The spin of six strongly repelling electrons on a seven-site cluster with 14 bonds

The seven sites have one orbital each, and the 14 bonds are 1–2–…–7, 1–4, 1–7, 2–5, 2–6, 2–7, 3–6, 4–6 and 4–7. The Hamiltonian is H = −t Σ hᵢⱼ + U Σ nᵢ↑nᵢ↓, where hᵢⱼ = Σσ (c†ᵢσ cⱼσ + h.c.) hops along a bond. Here t = −1, so energies are in units of |t|.

This finite Hubbard model holds six electrons, and E(S) is its lowest energy with total spin S. Which spin does the ground state have at large U, and from which U on can that be proved?

Each U that suffices for the proof is rounded up, as are bounds marked ≤, and any U up to which a trial state wins is rounded down. Ratios and percentages come from the printed numbers.

The one-electron levels are −2.62722, −1.74247, −0.54603, 0 (twice), 0.77245 and 4.14327. The fully polarized state fills the lowest six, for an energy of −4.1433 at any U. There is one hole, and the product of the matrix elements −t is positive around every loop, so Nagaoka's theorem puts that state among the lowest at U = ∞. Let T be the hopping, P project on states with no doubly occupied site, and Q = 1 − P. At U = ∞ only PTP is left.

S | multiplets in P | in Q | lowest of T | lowest of PTP
0 | 35 | 455 | −9.8314 | −3.1122
1 | 63 | 525 | −9.2854 | −3.6248
2 | 35 | 105 | −7.5429 | −3.9248
3 | 7 | 0 | −4.1433 | −4.1433

The septet wins at U = ∞, and since that state feels no repulsion, its energy E* ≈ −4.1433 is an upper bound at every U. For another spin, let γ be the height of PTP above E*, and κ the depth of T below E*, so that Q(H − E*)Q ≥ U − κ. With B = QTP, the Schur complement shows that this spin lies above E* once U > κ + ‖B(PTP − E*)⁻¹B†‖, and more crudely once U > κ + ‖B‖²/γ. For S = 2 the crude value is about 3.3996 + 18.48/0.2185. Keeping all of QHQ gives the exact U at which the spin passes E*. Each value is rounded up and verified (0.2 s in all), and covers every larger U.

S | κ | γ | ‖B‖² | U that suffices: crude | with the resolvent | with all of QHQ
0 | 5.6881 | 1.0311 | 28.21 | 33.1 | 22 | 14.7
1 | 5.1421 | 0.5185 | 26.46 | 56.2 | 25.5 | 19.2
2 | 3.3996 | 0.2185 | 18.48 | 88.0 | 27.7 | 23.3

So the ground state is a septet for every U ≥ 23.3. The crude test asks for 3.8 times that, and the resolvent for 1.19 times. Trial states show where full polarization fails. Moving the top electron to the lowest orbital with its spin reversed gains 3.3997, and costs U times the double occupancy Σ⟨nᵢ↑⟩⟨nᵢ↓⟩ = 0.5036×0.0765 + 2×0.8186×0.2599 + 2×0.7620×0.1586 + 0.6894×0.0007 + 0.6459×0.0858 ≈ 0.762. A Gutzwiller factor g on the doubly occupied amplitudes trades one for the other.

g | ⟨T⟩ − E* ≤ | double occupancy ≤ | beats E* for U <
1 | −3.3996 | 0.76163 | 4.46
0.7 | −3.2236 | 0.61023 | 5.28
0.5 | −2.7021 | 0.44406 | 6.08
0.3 | −1.4896 | 0.22334 | 6.66
0.2 | −0.5515 | 0.11332 | 4.86
0.1 | 0.5398 | 0.03097 | never

The best state with one reversed spin beats E* up to U = 23.2. The threshold for full polarization therefore lies between 23.2 and 23.3. The table's best Gutzwiller state gets to 29% of the latter. Uncertified values of E(S) − E*, for the spins that depend on U, are:

U | S = 0 | S = 1 | S = 2
1 | −4.326 | −4.091 | −2.676
2 | −3.222 | −3.195 | −2.048
5 | −1.453 | −1.411 | −0.877
10 | −0.425 | −0.473 | −0.303
20 | 0.266 | 0.022 | −0.036
50 | 0.723 | 0.320 | 0.118
100 | 0.878 | 0.419 | 0.168

Other electron numbers N < 7 go the same way.

N | E* | other S | κ | γ | ‖B‖² | U with the resolvent | with all of QHQ
2 | −4.3697 (S = 1) | 0 | 0.8847 | 0.1397 | 17.07 | 30.3 | 25.1
3 | −5.5578 (S = 1/2) | 3/2 | −0.6421 | 0.6421 | 0.00 | 0 | 0
4 | −5.9083 (S = 0) | 1 | 1.6346 | 0.1013 | 20.12 | 63.5 | 58.7
4 | the same | 2 | −0.9926 | 0.9926 | 0.00 | 0 | 0
5 | −5.3817 (S = 1/2) | 3/2 | 2.1612 | 0.2150 | 20.68 | 33.4 | 29.1
5 | the same | 5/2 | −0.4660 | 0.4660 | 0.00 | 0 | 0